A moment bootstrap for the t–J model on a chain with four-rings and four sites per cell at n = 1/4

Spin-½ electrons move on an infinite one-dimensional lattice with sites A, B, C and D in each cell, and the operators c are projected so that no site is doubly occupied. Each cell's bonds, with the far end's cell offset in brackets, are of four types:
  α: A–B, A–D
  β: B–C, C–D
  γ: A–C(1)
  δ: C–C(1)
Coordination numbers are 3 for A, 2 for B and D, and 5 for C.

  H = Σ_bonds [−t T_ij + J(S_i·S_j − (1/4) n_i n_j)],

with T_ij = Σ_σ (c†_iσ c_jσ + h.c.), n_i = n_i↑ + n_i↓ and S_i the spin at i. Here t = 1 and J = 1. There are n = 1/4 electrons per site, or 1 per cell, and e is the ground-state energy per site. Which families of operators raise the lower bound on e most?

Bounds on e are rounded outwards (lower ones down, upper ones up). Gaps and percentages come from the rounded bounds.

For any operators O_a, the matrix ⟨O_a† O_b⟩ is positive semidefinite. The expectation values (moments) of a ground state averaged over the symmetries of H obey this. So the least energy of all symmetric moments that do, and that have the given density, is a lower bound, which a sum of squares certifies. Sites are named by position, so B1 is site B of cell 1. The equations of motion
  [c↑(A0), H] = −[c↑(B0) + c↑(D0) + c↑(C1)] − 0.25 [n(B0) + n(D0) + n(C1)] c↑(A0) + 0.5([S(B0) + S(D0) + S(C1)]·σ c(A0))↑ + 0.5 n(A0) [c↑(B0) + c↑(D0) + c↑(C1)] − (S(A0)·σ [c(B0) + c(D0) + c(C1)])↑,
  [c↑(B0), H] = −[c↑(A0) + c↑(C0)] − 0.25 [n(A0) + n(C0)] c↑(B0) + 0.5([S(A0) + S(C0)]·σ c(B0))↑ + 0.5 n(B0) [c↑(A0) + c↑(C0)] − (S(B0)·σ [c(A0) + c(C0)])↑,
  [c↑(C1), H] = −[c↑(A0) + c↑(C0) + c↑(B1) + c↑(D1) + c↑(C2)] − 0.25 [n(A0) + n(C0) + n(B1) + n(D1) + n(C2)] c↑(C1) + 0.5([S(A0) + S(C0) + S(B1) + S(D1) + S(C2)]·σ c(C1))↑ + 0.5 n(C1) [c↑(A0) + c↑(C0) + c↑(B1) + c↑(D1) + c↑(C2)] − (S(C1)·σ [c(A0) + c(C0) + c(B1) + c(D1) + c(C2)])↑
suggest which O to try, with σ the Pauli matrices.

Positive density matrices on single bonds, kept throughout, give e ≥ −0.8560. At that optimum the amplitudes g = ⟨c†_i↑ c_j↑⟩ around site C have Σg² = 2 × 0.133² + 0.165² + 2 × 0.250² ≈ 0.188, about at Pauli's limit ⟨n↑⟩(1 − ⟨n↑⟩) = 0.250 × 0.750 ≈ 0.188. Operators are taken from windows: those of radius 0 to 3, counted in bonds, around the site B0 hold 1, 3, 7 and 14 sites. Taking as O every c_i and c†_i in the largest window gives −0.7840. That optimum has Σg² = 2 × 0.128² + 0.146² + 2 × 0.145² ≈ 0.096. The site is empty, spin up or spin down with probabilities 0.521, 0.2395 and 0.2395, and Cauchy–Schwarz limits Σg² to 0.521 × 0.2395 ≈ 0.125. With windows of radius 0, 1, 2 and 3 this bound is −0.8560, −0.8560, −0.8071 and −0.7840.

Upper bounds come from trial states. Uncorrelated sites, filled at random, have energy −3/128. A Fermi sea with one fixed spin direction on each site (a net spin of 0.12 per site) gives e ≤ −0.5859. Matrix-product states of bond dimension 16, 40 and 100 give e ≤ −0.6712, −0.6736 and −0.6741. A gap is the distance from a lower bound to −0.6741, relative to the energy −3/128 + 0.6741 ≈ 0.6507 gained over the uncorrelated sites.

Each round now tries every remaining family and keeps the best. One-site operators fill the window of radius 3, and the others that of radius 2, which has 8 bonds. Here a pair i, j is a bond; l is two bonds from i; ñ_i = n_i − 2/3. Adjoints and all spin components are included. The 5-site ρ is the density matrix of the sites A0 B0 C0 D0 C1. A ground state also has ⟨[H, O]⟩ = 0, which is tried for number-conserving O of low degree whose equation needs no new moments. Each entry is the rise of the rounded lower bound, in percent of the distance 0.1099 from −0.7840 to the upper bound, and 0 stands for anything under 0.05.
family | new moments at first | round 1 | round 2 | round 3 | round 4 | round 5
{n_i, S_i, c†_i c_j} | 193 | 37.1 | 6.1 | 0.3 | 0 | 0
c_i c_j | 34 | 0 | 0 | 0 | 0 | 0
ñ_i c_j | 131 | 18.2 | 9.1 | kept | kept | kept
S_i c_j | 165 | 63.1 | kept | kept | kept | kept
S_i S_j | 34 | 0 | 0 | 0 | 0 | 0
ñ_i ñ_j | 23 | 0 | 0 | 0 | 0 | 0
c†_i c_l | 84 | 0 | 0 | 0 | 0 | 0
c_i c_l | 78 | 0 | 0 | 0 | 0 | 0
S_i c_l | 261 | 10.0 | 7.8 | 6.0 | kept | kept
5-site ρ | 323 | 16.2 | 6.4 | 1.9 | 0.9 | kept
⟨[H, O]⟩ = 0 | 0 | no equations | no equations | 0.6 | 0.4 | 0.4
Once ñ_i c_j is in, the gain from ⟨[H, O]⟩ = 0 grows from 0% to 0.6%. Most of what {n_i, S_i, c†_i c_j} offered in round 1 is also supplied by S_i c_j.

In the ladder each row adds to those above it. The last columns are some uncertified means at one optimum. Sums and limits use their unrounded values.
added | moments | largest matrix | seconds for this solve alone | lower bound | gap | T_ij on α | T_ij on β | T_ij on γ | T_ij on δ | S_i·S_j on δ | Σg² | its Cauchy–Schwarz limit
bonds only | 15 | 2 | <0.1 | −0.8560 | 28% | 0.351 | 0.531 | 0.660 | 1.000 | 0.000 | 0.188 | 0.125
c_i | 41 | 14 | <0.1 | −0.7840 | 17% | 0.343 | 0.512 | 0.586 | 0.581 | −0.141 | 0.096 | 0.125
S_i c_j | 206 | 30 | 0.1 | −0.7146 | 6.2% | 0.385 | 0.451 | 0.515 | 0.417 | −0.079 | 0.064 | 0.121
ñ_i c_j | 396 | 46 | 0.3 | −0.7046 | 4.7% | 0.379 | 0.449 | 0.506 | 0.417 | −0.078 | 0.063 | 0.121
S_i c_l | 798 | 68 | 1 | −0.6980 | 3.7% | 0.380 | 0.436 | 0.495 | 0.430 | −0.058 | 0.062 | 0.121
5-site ρ | 986 | 68 | 1 | −0.6970 | 3.5% | 0.379 | 0.436 | 0.492 | 0.431 | −0.057 | 0.062 | 0.121
⟨[H, O]⟩ = 0 | 986 | 68 | 2 | −0.6966 | 3.5% | 0.374 | 0.439 | 0.491 | 0.430 | −0.059 | 0.062 | 0.121
all the others at once | 1334 | 69 | 3 | −0.6958 | 3.3% | 0.373 | 0.439 | 0.492 | 0.430 | −0.058 | 0.062 | 0.121

From the bound −0.6966 after round 5, leaving out c_i costs 0.0506; S_i c_j costs 0.0283; S_i c_l costs 0.0053; ñ_i c_j costs 0.0041; 5-site ρ costs 0.0010; ⟨[H, O]⟩ = 0 costs 0.0004.

The gap 0.0217 of the best bound splits among the terms of H by the difference of their uncertified means:
term | coefficient per site | mean in the bound | in the best trial state | part of the gap
T_ij on α bonds | −0.5 | 0.373 | 0.371 | 0.001
S_i·S_j on α bonds | 0.5 | −0.010 | −0.012 | −0.001
n_i n_j on α bonds | −0.125 | 0.015 | 0.019 | −0.001
T_ij on β bonds | −0.5 | 0.439 | 0.430 | 0.005
S_i·S_j on β bonds | 0.5 | −0.0231 | −0.0232 | −0.00005
n_i n_j on β bonds | −0.125 | 0.034 | 0.037 | −0.0004
T_ij on γ bonds | −0.25 | 0.492 | 0.460 | 0.008
S_i·S_j on γ bonds | 0.25 | −0.038 | −0.036 | 0.001
n_i n_j on γ bonds | −0.0625 | 0.062 | 0.067 | −0.0003
T_ij on δ bonds | −0.25 | 0.430 | 0.409 | 0.005
S_i·S_j on δ bonds | 0.25 | −0.058 | −0.042 | 0.004
n_i n_j on δ bonds | −0.0625 | 0.145 | 0.133 | 0.001

Result: −0.6958 ≤ e ≤ −0.6741, a gap of 3.3%. The best mean-field energy found, −0.5859, is too high by 0.0882 to 0.1099.